Density-matrix bounds for HPF⁻ as F–P–H bends, (4e, 4o)

The model geometry is Cs, with these bond lengths in Å: P–F 1.73; P–H 1.46. Angle: H–P–F 96°. From there the angle F–P–H is set to θ = 75°, 90°, 105°, 120°, 135°, 150°, 165° and 180°. At each point H is the Coulomb Hamiltonian of 4 electrons in the 4 natural orbitals of a ¹A′ CASSCF/def2-SVP solution, with 11 inner orbitals (8 a′, 3 a″) kept full. This finite model is defined by its integrals in double precision, and its lower bounds say nothing about the continuum.

Orbitals at 90° (Cs labels; main atomic weights):
1 (a′): σ(P–F); F 2p 55%, P 3p 29%
2 (a′): σ(P–H); H 1s 43%, P 3p 34%
3 (a′): σ*(P–H); P 3p 41%, H 1s 32%
4 (a′): σ*(P–F, P–H); P 3p 56%, H 1s 11%, non-valence 22%

E(θ) is H's lowest singlet eigenvalue, in millihartree (mEh) from −440.530 hartree. The correlation energy will mean its depth below the restricted Hartree–Fock solution of H that is reached from Φ, the closed-shell determinant of these orbitals with most weight in that state. How do the lower bounds hold up along this path, and do MP2 or coupled cluster fall below them?

Energy bounds are rounded outwards (lower ones down, upper ones up), and MP2, CCSD and CCSD(T) energies towards E. The bounds' gaps, and the percentages that follow, come from the printed numbers, and are rounded up where marked ≤.

⟨H⟩ is linear in the one- and two-electron density matrices (the moments), so its minimum under conditions that every state obeys is a lower bound, here certified in interval arithmetic. The minimizing moments are called the optimum. With annihilators a, occupations n = a†a and their total N, ⟨B†B⟩ ≥ 0 for any linear combination B of monomials aa (D), a†a† (Q) or a†a (G). For aaa (T1) or a†aa (T2), the three-electron terms cancel in ⟨B†B + BB†⟩ ≥ 0. The moments are spin-invariant, and obey the sum rules ⟨X(N − 4)⟩ = ⟨XS_z⟩ = 0 for X = 1 or a†a.

Full CI gives the trial state Ψ (¹A′), which is numerically exact, so the gaps below are the lower bounds' own slack.
θ | natural occupations | weight of Φ | correlation energy | E ≤
75° | 1.98 1.97 0.03 0.02 | 0.98 | 37.5 | −21.057
90° | 1.98 1.98 0.02 0.02 | 0.98 | 36.2 | −36.407
105° | 1.98 1.98 0.03 0.02 | 0.98 | 36.3 | −34.255
120° | 1.98 1.98 0.03 0.02 | 0.98 | 37.3 | −18.549
135° | 1.98 1.97 0.03 0.02 | 0.97 | 39.0 | 8.323
150° | 1.98 1.96 0.04 0.02 | 0.97 | 40.6 | 44.566
165° | 1.98 1.96 0.04 0.02 | 0.97 | 40.3 | 87.747
180° | 1.99 1.98 0.02 0.01 | 0.98 | 28.6 | 122.857

Lower bounds, with each gap as a share of the correlation energy:
θ | DQ | DQG | DQG+T1 | DQG+T1+T2
75° | −38.24 (46%) | −21.400 (0.91%) | −21.073 (0.043%) | −21.058 (≤ 0.0027%)
90° | −50.21 (38%) | −36.629 (0.61%) | −36.415 (0.022%) | −36.408 (≤ 0.0028%)
105° | −46.46 (34%) | −34.423 (0.46%) | −34.259 (0.011%) | −34.256 (≤ 0.0028%)
120° | −29.76 (30%) | −18.702 (0.41%) | −18.554 (0.013%) | −18.550 (≤ 0.0027%)
135° | −1.84 (26%) | 8.171 (0.39%) | 8.319 (0.010%) | 8.322 (≤ 0.0026%)
150° | 36.04 (21%) | 44.406 (0.39%) | 44.561 (0.012%) | 44.565 (≤ 0.0025%)
165° | 79.38 (21%) | 87.599 (0.37%) | 87.741 (0.015%) | 87.746 (≤ 0.0025%)
180° | 112.29 (37%) | 122.800 (0.20%) | 122.855 (≤ 0.0070%) | 122.856 (≤ 0.0035%)
mean seconds | 0.01 | 0.02 | 0.03 | 0.09

Next is the DQG optimum, uncertified. An eigenvalue is the least value of a condition's mean square over B with coefficients of norm 1 (– if above −10⁻⁵).
θ | DQG gap | largest difference from Ψ's occupations | T1 eigenvalue | T2 eigenvalue | gap closed by T1
75° | 0.343 | 0.0004 | −0.0010 | −0.0018 | 95%
90° | 0.222 | 0.0004 | −0.00055 | −0.00096 | 96%
105° | 0.168 | 0.0004 | −0.00038 | −0.00064 | 98%
120° | 0.153 | 0.0002 | −0.00033 | −0.00054 | 97%
135° | 0.152 | 0.0004 | −0.00034 | −0.00056 | 97%
150° | 0.160 | 0.0005 | −0.00038 | −0.00062 | 97%
165° | 0.148 | 0.0006 | −0.00041 | −0.00063 | 96%
180° | 0.057 | 0.0001 | −0.00010 | −0.00016 | 96%

At 75°, where the DQG gap is largest in mEh, Ψ has the leading weights |2200⟩ 0.977, |2020⟩ 0.0097, |0202⟩ 0.0069 (digits are occupations of that point's natural orbitals, in order). The DQG optimum violates T1, for example on orbitals 1 [σ(P–F)], 2 [σ(P–H)], 3 [σ*(P–H)] and 4 [σ*(P–F)]. Take B₁ = a₄↑a₂↓a₂↑, B₂ = a₃↑a₂↓a₁↑ and B₃ = a₄↑a₁↓a₁↑ (braces are anticommutators).
rounded mean of | Ψ | DQG
{B₁†, B₁} = n₂↑n₂↓n₄↑ + (1−n₂↑)(1−n₂↓)(1−n₄↑) = 1 − n₂↑ − n₂↓ − n₄↑ + n₂↑n₂↓ + n₂↑n₄↑ + n₂↓n₄↑ | 0.0167 | 0.0167
{B₂†, B₂} = n₁↑n₂↓n₃↑ + (1−n₁↑)(1−n₂↓)(1−n₃↑) | 0.0029 | 0.0022
{B₃†, B₃} = n₁↑n₁↓n₄↑ + (1−n₁↑)(1−n₁↓)(1−n₄↑) | 0.0008 | 0.0014
{B₁†, B₂} = [n₂↓ + (1−n₂↓)]a†₂↑a†₄↑a₃↑a₁↑ = a†₂↑a†₄↑a₃↑a₁↑ | 0.0012 | 0.0022
{B₁†, B₃} = [n₄↑ + (1−n₄↑)]a†₂↑a†₂↓a₁↓a₁↑ = a†₂↑a†₂↓a₁↓a₁↑ | 0.0033 | 0.0050
{B₂†, B₃} = [n₁↑ + (1−n₁↑)]a†₂↓a†₃↑a₄↑a₁↓ = a†₂↓a†₃↑a₄↑a₁↓ | −0.0003 | −0.0006
For B = B₁ − B₂ − 3B₃, the last column gives ⟨B†B + BB†⟩ = 0.0167 + 0.0022 + 9×0.0014 − 2×0.0022 − 6×0.0050 − 6×0.0006 = −0.0065, against 0.0028 in Ψ. Alone, this 3×3 block gives E ≥ −21.332, closing 20% of the gap.

At 90°, Ψ has the leading weights |2200⟩ 0.978, |1111⟩ 0.0065, |2020⟩ 0.0044. The DQG optimum violates T1, for example on orbitals 1 [σ(P–F)], 2 [σ(P–H)], 3 [σ*(P–H)] and 4 [σ*(P–F, P–H)]. Take B₁ = a₄↑a₁↓a₁↑ and B₂ = a₃↑a₂↓a₁↑.
rounded mean of | Ψ | DQG
{B₁†, B₁} = n₁↑n₁↓n₄↑ + (1−n₁↑)(1−n₁↓)(1−n₄↑) = 1 − n₁↑ − n₁↓ − n₄↑ + n₁↑n₁↓ + n₁↑n₄↑ + n₁↓n₄↑ | 0.00584 | 0.00719
{B₂†, B₂} = n₁↑n₂↓n₃↑ + (1−n₁↑)(1−n₂↓)(1−n₃↑) | 0.00362 | 0.00313
{B₁†, B₂} = [n₁↑ + (1−n₁↑)]a†₁↓a†₄↑a₃↑a₂↓ = a†₁↓a†₄↑a₃↑a₂↓ | 0.00457 | 0.00506
In the last column the cross term's size exceeds the Cauchy–Schwarz limit √(0.00719×0.00313) = 0.00474. For B = 2B₁ − 3B₂, ⟨B†B + BB†⟩ = 4×0.00719 + 9×0.00313 − 12×0.00506 = −0.00379, against 0.00110 in Ψ. Alone, this 2×2 block gives E ≥ −36.546, closing 37% of the gap.

That optimum also violates T2, for example on orbitals 1 [σ(P–F)], 2 [σ(P–H)], 3 [σ*(P–H)] and 4 [σ*(P–F, P–H)]. Take B₁ = a†₁↓a₃↓a₂↑ and B₂ = a†₂↓a₄↓a₂↑.
rounded mean of | Ψ | DQG
{B₁†, B₁} = (1−n₁↓)n₂↑n₃↓ + n₁↓(1−n₂↑)(1−n₃↓) = n₁↓ − n₁↓n₂↑ − n₁↓n₃↓ + n₂↑n₃↓ | 0.00586 | 0.00720
{B₂†, B₂} = n₂↑(1−n₂↓)n₄↓ + (1−n₂↑)n₂↓(1−n₄↓) | 0.00398 | 0.00314
{B₁†, B₂} = −[n₂↑ + (1−n₂↑)]a†₂↓a†₃↓a₄↓a₁↓ = −a†₂↓a†₃↓a₄↓a₁↓ | −0.00478 | −0.00508
In the last column the cross term's size exceeds the Cauchy–Schwarz limit √(0.00720×0.00314) = 0.00475. For B = 2B₁ + 3B₂, ⟨B†B + BB†⟩ = 4×0.00720 + 9×0.00314 − 12×0.00508 = −0.00390, against 0.00190 in Ψ. Alone, this 2×2 block gives E ≥ −36.572, closing 26% of the gap.

At 180°, Ψ has the leading weights |2200⟩ 0.984, |1111⟩ 0.0047, |2020⟩ 0.0046. The DQG optimum violates T1, for example on orbitals 1 [σ(P–F, P–H)], 2 [mixed], 3 [σ*(P–F, P–H)] and 4 [partly outer]. Take B₁ = a₃↑a₂↓a₂↑ and B₂ = a₄↑a₂↓a₁↑.
rounded mean of | Ψ | DQG
{B₁†, B₁} = n₂↑n₂↓n₃↑ + (1−n₂↑)(1−n₂↓)(1−n₃↑) = 1 − n₂↑ − n₂↓ − n₃↑ + n₂↑n₂↓ + n₂↑n₃↑ + n₂↓n₃↑ | 0.003160 | 0.003449
{B₂†, B₂} = n₁↑n₂↓n₄↑ + (1−n₁↑)(1−n₂↓)(1−n₄↑) | 0.002473 | 0.002191
{B₁†, B₂} = [n₂↓ + (1−n₂↓)]a†₂↑a†₃↑a₄↑a₁↑ = a†₂↑a†₃↑a₄↑a₁↑ | −0.002770 | −0.002778
In the last column the cross term's size exceeds the Cauchy–Schwarz limit √(0.003449×0.002191) = 0.002749. For B = 3B₁ + 4B₂, ⟨B†B + BB†⟩ = 9×0.003449 + 16×0.002191 − 24×0.002778 = −0.000575, against 0.001528 in Ψ. Alone, this 2×2 block gives E ≥ 122.802, closing 3.5% of the gap.

MP2, CCSD (iterated from the CISD amplitudes) and CCSD(T) are floating-point values for the same H, on the restricted Hartree–Fock solution that Φ relaxes to. A value below a lower bound is marked with the first rung that shows it. A ? means that the printed bounds do not decide. Unmarked values lie above E.
θ | HOMO–LUMO gap (hartree) | MP2 | CCSD | CCSD(T)
75° | 0.96 | −8.6 | −21.040 | −21.056
90° | 1.02 | −24.5 | −36.395 | −36.406
105° | 1.00 | −22.3 | −34.243 | −34.253
120° | 0.94 | −6.0 | −18.539 | −18.548
135° | 0.86 | 21.7 | 8.330 | 8.323 ?
150° | 0.77 | 58.9 | 44.566 ? | 44.563 < DQG+T1+T2
165° | 0.70 | 102.2 | 87.743 < DQG+T1+T2 | 87.742 < DQG+T1+T2
180° | 1.05 | 131.4 | 122.871 | 122.861
CCSD(T) is below this H's exact energy at 150° and 165°, at 165° by at least 87.746 − 87.742 = 0.004 mEh (0.0099% of the correlation energy). CCSD is below this H's exact energy at 165°, by at least 87.746 − 87.743 = 0.003 mEh (0.0074% of the correlation energy).

One point's lower bound and another's upper bound enclose E(180°) − E(90°), which the trial energies put at 159.264.
conditions | at least | at most | width over that
DQG | 122.800 − (−36.407) = 159.207 | 122.857 − (−36.629) = 159.486 | 0.18%
DQG+T1 | 122.855 − (−36.407) = 159.262 | 122.857 − (−36.415) = 159.272 | 0.0063%
DQG+T1+T2 | 122.856 − (−36.407) = 159.263 | 122.857 − (−36.408) = 159.265 | 0.0013%
DQG proves that 90° is the lowest of these points in this orbital space, whereas DQ cannot rule out 75° or 105°.